Rabi-coupled bosons on the three-leg ladder at filling 1

Each site of the infinite three-leg ladder (A sites on the middle leg, B sites on the outer two) holds any number of bosons a and b, with n = n_a + n_b. An A site (1/3 of all) has 2 middle bonds and 2 rung bonds, and a B site has 2 outer bonds and 1 rung bond.
H = −Σ_middle K_ij − ¼ Σ_outer K_ij − ½ Σ_rung K_ij + Σ u_i, with K_ij = a_i†a_j + b_i†b_j + h.c. and u = 5n_a(n_a − 1) + 5n_b(n_b − 1) + 20n_a n_b − (2/3)(a†b + b†a).
Bound e, the lowest energy per site at mean density ⟨n⟩ = 1.

Bounds and percentage ranges are rounded outwards (lower ends down, upper ends up), and the tail's coefficients down. Gaps and other percentages come from the printed numbers.

Anderson's bound writes H as a sum of overlapping cluster Hamiltonians h, each at least its lowest level. A chemical potential handles the density: replacing u by v = u − 5n shifts e by −5. Each h conserves N = Σ n, so small N can be diagonalized (levels at or near the minimum are rounded down, to certified floors). For the tail of large N, h is bounded by a sum of one-site floors, since ±K_ij ≤ n_i + n_j, and minimizing over the composition, with a†b + b†a ≤ n, gives u ≥ 5n² − (17/3)n.
A middle bond has h = −K₁₂ + (1/3)(v₁ + v₂). On |b, b⟩, |a, b⟩, |a, a⟩, |b², 0⟩, |ab, 0⟩, |a², 0⟩ (symmetrized) it is [−10/3, −(2/9)√2, 0, −2, 0, 0; −(2/9)√2, −10/3, −(2/9)√2, 0, −2, 0; 0, −(2/9)√2, −10/3, 0, 0, −2; −2, 0, 0, 0, −(2/9)√2, 0; 0, −2, 0, −(2/9)√2, 10/3, −(2/9)√2; 0, 0, −2, 0, −(2/9)√2, 0]. For N = 0…4 the lowest levels are 0, −2.889, −4.5576, −4.1, −2.31. For whole n the floor is (5/3)n² − (41/9)n ≥ 3n − 76/9 on each end, so h ≥ 3N − 152/9, which is at least −1.8889 from N = 5 on.
An outer bond has h = −¼K₁₂ + ¼(v₁ + v₂). For N = 0…2 the lowest levels are 0, −1.667, −2.9059. For whole n the floor is 1.25n² − (35/12)n ≥ 0.7n − 71/30 on each end, so h ≥ 0.7N − 71/15, which is at least −2.6334 from N = 3 on.
A rung bond, from A to B, has h = −½K₁₂ + (1/6)v₁ + ½v₂. For N = 0…3 the lowest levels are 0, −2.958, −3.9938, −3.297. For whole n the floor is (5/6)n² − (41/18)n ≥ 2n − 16/3 on A and 2.5n² − (35/6)n ≥ 2n − 17/3 on B, so h ≥ 2N − 11, which is at least −3 from N = 4 on.
So e ≥ 5 + 1/3 × (−4.5576) + 2/3 × (−2.9059) + 2/3 × (−3.9938) ≥ −1.119.

For the star of bonds around an A site, let h be 0.8u − 4.01n at the centre, plus the mean of 0.18u − 1.13n − K over its 2 middle neighbours, plus the mean of 0.58u − 3.28n − 0.63K over its 2 rung neighbours. For N = 0…8 the lowest levels are 0, −4.733, −6.659, −8.461, −9.326, −9.9662, −9.883, −9.558, −8.842, and none is below −7.861 from there to N = 11. For whole n the floor is 4n² − (763/75)n ≥ 1.8n − 598/75 on the centre, 0.45n² − 1.575n ≥ 1.8n − 6.3 on each of 2 tips and 1.45n² − 3.5984n ≥ 1.8n − 4.9968 on each of 2 tips, so h ≥ 1.8N − 30.567, which is at least −8.967 from N = 12 on.
For the star of bonds around a B site, let h be 0.62u − 3.16n at the centre, plus the mean of 0.09u − 0.28n − 0.25K over its 2 outer neighbours, plus 0.01u + 0.03n − 0.185K for its rung neighbour. For N = 0…7 the lowest levels are 0, −3.592, −3.786, −3.955, −3.9587, −3.843, −3.637, −3.365, and none is below −3.057 from there to N = 10. For whole n the floor is 3.1n² − (853/120)n ≥ 0.45n − 107/24 on the centre, 0.225n² − 0.52n ≥ 0.45n − 1.04 on each of 2 tips and 0.05n² − (127/600)n ≥ 0.45n − 2.1817 on one tip, so h ≥ 0.45N − 8.7201, which is at least −3.7701 from N = 11 on.
The stars add up to H with u replaced by u − 5.08n, so e ≥ 5.08 + 1/3 × (−9.9662) + 2/3 × (−3.9587) ≥ −0.882.

Trial states bound e from above. The best Gutzwiller product of one-site states that was found has probabilities P(0), P(1), … ≈ 0.001, 0.999, <0.001, … with |⟨a⟩| = 0.04 and |⟨b⟩| = 0.04 on B, and 0.008, 0.984, 0.008, <0.001, … with |⟨a⟩| = 0.14 and |⟨b⟩| = 0.14 on A. From its unrounded amplitudes, on-site energy −0.631 and hopping −0.036 give e ≤ −0.667. Products of clusters of 2 sites, holding 1/2 of the middle bonds and 1/2 of the outer bonds, give −0.721. A pair gas starts from n = 1 everywhere, each site in its lowest state, with energy −0.667. Exciting a bond to the normalized first-order correction to its two sites costs Δ = 12.58, with matrix element τ = 1.924, 0.4811 and 0.9622 on middle, outer and rung bonds. Let ψ be the square root of a distribution that excites disjoint bonds with weight y² each, y = 0.14, 0.038 and 0.072. As ψ ≥ 0 and no off-diagonal element of H is positive, other hops can be dropped, and a bond that is excited with probability w adds at most w(Δ − 2τ/y). The monomer–dimer recursion gives w ≥ 0.01816, 0.001423 and 0.004930. With 1/3, 2/3 and 2/3 bonds per site that adds at most −0.148, so e ≤ −0.815. Matrix-product states of bond dimension 2, 4, 8 and 12 give −0.746, −0.818, −0.823 and −0.829.

In the table, a cluster's bonds first have equal weights within a class, each with its share of its ends. Then each u, n and bond gets its own weight. The chemical potential is optimized for every entry. Sectors up to the listed N (lower for a row's smaller clusters) are certified one by one, on symmetric states, which hold the lowest level by Perron–Frobenius. An asterisk means that the tail's floor is reached, so a higher N could do better. Gaps from the reweighted bounds to −0.829 are relative to T = 0.331, the size of the hopping energy in the matrix-product state.
clusters | sites | N ≤ | states in the largest sector | e ≥ (equal) | e ≥ (reweighted) | gap | seconds
bonds | 2, 2, 2 | 18 | 1330 | −1.119 | −1.073 | 74% | 2
pairs of adjacent bonds of one class | 3, 3, 3 | 8 | 671 | −1.012 | −0.975 | 44% | 0.6
4-rings | 4 | 10 | 9752 | −0.951 | −0.951 | 37% | 0.9
stars | 5, 4 | 13 | 138644 | −0.913 | −0.881* | 16% | 62

For the stars, leaving the weights of n, of u or of the bonds unoptimized gives −0.895, −0.912 or −0.881. With all weights free, also making equivalent sites agree on every P(n) up to n = 4 gives −0.878. Thus −0.878 ≤ e ≤ −0.829, and the Gutzwiller bound is too high by 48% to 64% of T.

With the hopping scaled by s, using reweighted 4-rings:
s | e ≥ | Gutzwiller e ≤
1/4 | −0.685 | −0.666
1/2 | −0.739 | −0.666
3/4 | −0.828 | −0.666
5/4 | −1.107 | −0.714
3/2 | −1.293 | −0.825
2 | −1.753 | −1.210
As e is concave in s, the true hopping energy at s = 1 is at least (−1.753 + 0.829)/1 = −0.924 and at most (−0.829 + 0.685)/0.75 = −0.192.